Stability against breakup of ⁷Li p̄ π⁻ μ⁻

Four point charges move in continuous three-dimensional space, with H = Σ pᵢ²/2mᵢ + Σᵢ<ⱼ qᵢqⱼ/rᵢⱼ and ħ = 1. Particles 1 to 4 are ⁷Li, p̄, π⁻, μ⁻, with charges +3, −1, −1, −1 and masses 61.84, 8.88, 1.321, 1 in muon masses, so that energies are in muonic hartree. Only Coulomb forces act, and nothing decays. E is the bottom of the spectrum, at zero total momentum. Labels such as 12 name groups of particles. Is there a bound state, and by how much?

All bounds are rounded outwards (lower ones down, upper ones up). Percentages come from the printed numbers and, except the first trial function's, are rounded down.

By the HVZ theorem the continuum starts at the lowest breakup into two fragments. A trial energy proves binding only against lower bounds on those. A fragment with no attraction counts as 0, and a pair with attraction −g/r and ν = 1/mᵢ + 1/mⱼ has −g²/(2ν). Triples are bounded below by a verified local energy (Barta) or by their pairs. Upper bounds come from Gaussians or from their own breakups. Rounded outwards:
12 (⁷Li p̄): g = 3, ν = 1/61.84 + 1/8.88, energy [−34.943, −34.942]
13 (⁷Li π⁻): g = 3, ν = 1/61.84 + 1/1.321, energy [−5.821, −5.820]
14 (⁷Li μ⁻): g = 3, ν = 1/61.84 + 1, energy [−4.429, −4.428]
123 (⁷Li p̄ π⁻): [−37.652, −37.589], at least 7.5% below its pair 12
124 (⁷Li p̄ μ⁻): [−37.003, −36.938], at least 5.7% below its pair 12
134 (⁷Li π⁻ μ⁻): [−8.356, −8.335], at least 43% below its pair 13

The breakups are:
fragments | their charges | energy
123 + 4 | +1, −1 | [−37.652, −37.589]
124 + 3 | +1, −1 | [−37.003, −36.938]
12 + 34 | +2, −2 | [−34.943, −34.942]
134 + 2 | +1, −1 | [−8.356, −8.335]
13 + 24 | +2, −2 | [−5.821, −5.820]
14 + 23 | +2, −2 | [−4.429, −4.428]
234 + 1 | −3, +3 | 0
The lowest is 123 + 4. If the lowest breakup has oppositely charged fragments, their 1/r tail binds them. Here every breakup is of that type. So the system is bound whatever a trial function gives.

A first trial function is exp(−Σ aᵢⱼrᵢⱼ²), with a₁₂ = 150, a₁₃ = 1.7, a₁₄ = 0.47 and the rest zero. Its kinetic energy is (3/2)Σaν ≈ (3/2)(150 × 0.1288 + 1.7 × 0.7732 + 0.47 × 1.016) ≈ 31.7. Each ⟨1/r⟩ is √(8/(πΩ)), where Ω is the pair's resistance in a network of conductances aᵢⱼ: Ω₁₂ = 0.006667, Ω₁₃ = 0.5882, Ω₁₄ = 2.128, Ω₂₃ = 0.5949, Ω₂₄ = 2.134, Ω₃₄ = 2.716. The potential energy is −3 × 19.54 − 3 × 2.081 − 3 × 1.094 + 2.069 + 1.092 + 0.9683 ≈ −64.0. The total, about −32.3, is 14% short of −37.652.

Sums of such Gaussians, with every aᵢⱼ locally optimized as a random search adds terms, under a growing cap on their widths, give in ball arithmetic the upper bounds U. Margins are relative, and rounded down.
Gaussians | U | margin below −37.652 | below −37.589 (no proof) | seconds
1 | −32.3 | −14.3% | −14.1% | 0.05
3 | −37.4 | −0.670% | −0.503% | 0.2
8 | −38.0 | 0.924% | 1.09% | 0.7
20 | −38.291 | 1.69% | 1.86% | 2.1
60 | −38.345 | 1.84% | 2.01% | 5.6
200 | −38.349 | 1.85% | 2.02% | 20

U first passes −37.652 with eight Gaussians. The system is bound, by at least 0.697. A separate splitting of H into triples gives E ≥ −38.47, so the binding energy is at most 0.881.

In the last trial state (⟨1/r⟩ is rounded so as to raise the energy, and ⟨r⟩ is uncertified):
pairs | qᵢqⱼ | ⟨1/r⟩ | ⟨r⟩ | ⟨r⟩ of the pair alone
12 | −3 | 23.256 | 0.0645 | 0.0644
13 | −3 | 2.4278 | 0.642 | 0.387
14 | −3 | 1.5244 | 1.04 | 0.508
23 | +1 | 2.3718 | 0.646 | –
24 | +1 | 1.5074 | 1.05 | –
34 | +1 | 1.0461 | 1.31 | –